Casimir bounds for a Heisenberg magnet on a graph of seven sites and 16 bonds

Site i has spin sᵢ and spin vector Sᵢ (ħ = 1). Enclose the lowest eigenvalue E₀ of
  (a) H = 4S₁·S₂ + 4S₁·S₃ + S₁·S₄ + S₂·S₃ + S₂·S₄ + S₂·S₅ + S₂·S₆ + S₃·S₄ + S₃·S₆ + S₃·S₇ + S₄·S₅ + S₄·S₆ + S₄·S₇ + 4S₅·S₆ + 4S₅·S₇ + 4S₆·S₇, with spin 5/2 on sites 1, 2, 3 and 4; 1/2 on sites 5, 6 and 7
  (b) H = S₁·S₂ + S₁·S₃ + S₁·S₄ + 3S₂·S₃ + 3S₂·S₄ + 2S₂·S₅ + S₂·S₆ + 3S₃·S₄ + S₃·S₆ + 2S₃·S₇ + 2S₄·S₅ + 2S₄·S₆ + 2S₄·S₇ + S₅·S₆ + 2S₅·S₇ + S₆·S₇, with all spins 1/2

Bounds are rounded outwards (lower ones down, upper ones up). Percentages come from the rounded numbers as printed.

(a) Giving each term its own lowest eigenvalue, E₀ ≥ −505/4. Larger blocks can do better, and the addition of angular momenta solves some of them.

If the spins of two groups of sites add up to p ≥ q, the scalar product of their spin vectors is at least −q(p + 1). Allowing stars (a site with some of its neighbours), write H as the sum of the left sides in
  3S₁·(S₂ + S₃) ≥ −3·(5/2)·6 = −45
  (1/2)S₁·(S₂ + S₃ + S₄) ≥ −(1/2)·(5/2)·(17/2) = −85/8
  (1/2)S₂·(S₁ + S₃ + S₄ + S₅ + S₆) ≥ −(1/2)·(5/2)·(19/2) = −95/8
  (1/2)S₃·(S₁ + S₂ + S₄ + S₆ + S₇) ≥ −95/8
  (1/2)S₄·(S₁ + S₂ + S₃ + S₅ + S₆ + S₇) ≥ −(1/2)·(5/2)·10 = −25/2
  (3/2)S₅·(S₆ + S₇) ≥ −(3/2)·(1/2)·2 = −3/2
  (1/2)S₅·(S₂ + S₄ + S₆ + S₇) ≥ −(1/2)·(1/2)·7 = −7/4
  (3/2)S₆·(S₅ + S₇) ≥ −3/2
  (1/2)S₆·(S₂ + S₃ + S₄ + S₅ + S₇) ≥ −(1/2)·(1/2)·(19/2) = −19/8
  (3/2)S₇·(S₅ + S₆) ≥ −3/2
  (1/2)S₇·(S₃ + S₄ + S₅ + S₆) ≥ −7/4
The shared terms add up: 3 + 1/2 + 1/2 = 4 for S₁·S₂, S₁·S₃; 1/2 + 1/2 = 1 for S₁·S₄, S₂·S₃, S₂·S₄, S₂·S₅, S₂·S₆, S₃·S₄, S₃·S₆, S₃·S₇, S₄·S₅, S₄·S₆, S₄·S₇; 3/2 + 1/2 + 3/2 + 1/2 = 4 for S₅·S₆, S₅·S₇, S₆·S₇. So E₀ ≥ −409/4 = −102.25.

Over all pairs of a group with total spin S, Σ Sᵢ·Sⱼ = [S(S+1) − Σ sᵢ(sᵢ+1)]/2. Allowing fully connected groups, write H as the sum of the left sides in
  3S₁·(S₂ + S₃) ≥ −45
  (1/3)S₅·(S₂ + S₇) ≥ −(1/3)·(1/2)·4 = −2/3
  (1/3)S₆·(S₂ + S₃) ≥ −(1/3)·(1/2)·6 = −1
  (1/3)S₇·(S₃ + S₅) ≥ −2/3
  S₁·S₂ + S₁·S₃ + S₁·S₄ + S₂·S₃ + S₂·S₄ + S₃·S₄ ≥ (0 − 4·(35/4))/2 = −35/2
  (2/3)[S₂·S₅ + S₂·S₆ + S₅·S₆] ≥ (2/3)(15/4 − 35/4 − 2·(3/4))/2 = −13/6
  (2/3)[S₃·S₆ + S₃·S₇ + S₆·S₇] ≥ −13/6
  S₄·S₅ + S₄·S₆ + S₄·S₇ + S₅·S₆ + S₅·S₇ + S₆·S₇ ≥ (2 − 35/4 − 3·(3/4))/2 = −9/2
  (7/3)[S₅·S₆ + S₅·S₇ + S₆·S₇] ≥ (7/3)(3/4 − 3·(3/4))/2 = −7/4
Here 3 + 1 = 4 for S₁·S₂, S₁·S₃; 1/3 + 2/3 = 1 for S₂·S₅, S₂·S₆, S₃·S₆, S₃·S₇; 1/3 + 1/3 + 1 + 7/3 = 4 for S₅·S₇; 2/3 + 1 + 7/3 = 4 for S₅·S₆, S₆·S₇. So E₀ ≥ −905/12 ≥ −75.4167. Allowing bipartite blocks (two groups with every bond between them) gains nothing.

For an upper bound, take the state with
  S₁ + S₄ + S₆ (spin 11/2) and S₂ + S₃ (spin 5) coupled to spin 1/2 up, with scalar product −65/2 and ⟨S₁ᶻ⟩ = ⟨S₄ᶻ⟩ = 65/66, ⟨S₂ᶻ⟩ = ⟨S₃ᶻ⟩ = −5/6, ⟨S₆ᶻ⟩ = 13/66
  the singlet S₅·S₇ = −3/4
In a group of sites at its largest spin p, Sᵢ acts as sᵢ/p times the group's spin, and an inner bond gives sᵢsⱼ. The moments follow from a rule: if spins p and q are coupled to total spin S with Sᶻ = S, the first has the mean z component [S(S+1) + p(p+1) − q(q+1)]/(2S + 2). A bond between separate factors of the state gives ⟨Sᵢᶻ⟩⟨Sⱼᶻ⟩. This gives ⟨H⟩ = 4·(−325/44) + 4·(−325/44) + 25/4 + 25/4 − 325/44 − 65/44 − 325/44 − 65/44 + 5/4 + 4·(−3/4) = −2907/44 ≤ −66.0681.

Hence −75.4167 ≤ E₀ ≤ −66.0681, a gap of 14% of the trial energy's depth below the spectrum's mean (at 0). Numerically (uncertified) E₀ ≈ −66.8773, so the lower bound has 91% of the slack.

(b) Term by term, E₀ ≥ −21.

Allowing stars, write H as the sum of the left sides in
  S₂·S₃ ≥ −(1/2)·(3/2) = −3/4
  S₂·(S₁ + S₃ + S₄ + S₅ + S₆) ≥ −(1/2)·(7/2) = −7/4
  S₃·(S₁ + S₂ + S₄ + S₆ + S₇) ≥ −7/4
  S₄·(S₂ + S₃ + S₅ + S₆ + S₇) ≥ −7/4
  S₄·(S₁ + S₂ + S₃ + S₅ + S₆ + S₇) ≥ −(1/2)·4 = −2
  S₅·(S₂ + S₆ + S₇) ≥ −(1/2)·(5/2) = −5/4
  S₇·(S₃ + S₅ + S₆) ≥ −5/4
Here 1 + 1 + 1 = 3 for S₂·S₃, S₂·S₄, S₃·S₄; 1 + 1 = 2 for S₂·S₅, S₃·S₇, S₄·S₅, S₄·S₆, S₄·S₇, S₅·S₇. So E₀ ≥ −21/2 = −10.5.

Allowing fully connected groups, write H as the sum of the left sides in
  S₃·(S₂ + S₇) ≥ −(1/2)·2 = −1
  S₅·(S₂ + S₇) ≥ −1
  S₁·S₂ + S₁·S₃ + S₁·S₄ + S₂·S₃ + S₂·S₄ + S₃·S₄ ≥ (0 − 4·(3/4))/2 = −3/2
  S₂·S₃ + S₂·S₄ + S₃·S₄ ≥ (3/4 − 3·(3/4))/2 = −3/4
  S₂·S₄ + S₂·S₅ + S₂·S₆ + S₄·S₅ + S₄·S₆ + S₅·S₆ ≥ −3/2
  S₃·S₄ + S₃·S₆ + S₃·S₇ + S₄·S₆ + S₄·S₇ + S₆·S₇ ≥ −3/2
  S₄·S₅ + S₄·S₇ + S₅·S₇ ≥ −3/4
Here 1 + 1 + 1 = 3 for S₂·S₃, S₂·S₄, S₃·S₄; 1 + 1 = 2 for S₃·S₇, S₂·S₅, S₅·S₇, S₄·S₅, S₄·S₆, S₄·S₇. So E₀ ≥ −8. Allowing bipartite blocks gains nothing.

For an upper bound, take 3a + 2b, where a = (2,3)(4,6)(5,7), b = (2,5)(3,7)(4,6) are products of singlets (↑↓ − ↓↑)/√2, with the free spin up. Between two of them, Sᵢ·Sⱼ is −3/4 or 3/4 times the overlap if their bonds link i to j in an odd or even number of steps, and otherwise 0. So
  ⟨a|H|a⟩ = (3/4)(−3 − 2 − 2) = −21/4
  ⟨a|b⟩ = 1/2, ⟨a|H|b⟩ = (3/8)(−3 − 2 − 2 − 2 − 2) = −33/8
  ⟨b|H|b⟩ = (3/4)(−2 − 2 − 2) = −9/2
and ⟨H⟩ = [9·(−21/4) + 12·(−33/8) + 4·(−9/2)]/[9 + 12·(1/2) + 4] = −459/76 ≤ −6.0394.

Hence −8 ≤ E₀ ≤ −6.0394, a gap of 32% of the trial energy's depth below the spectrum's mean (at 0). Numerically E₀ ≈ −6.1886, so the lower bound has 92% of the slack.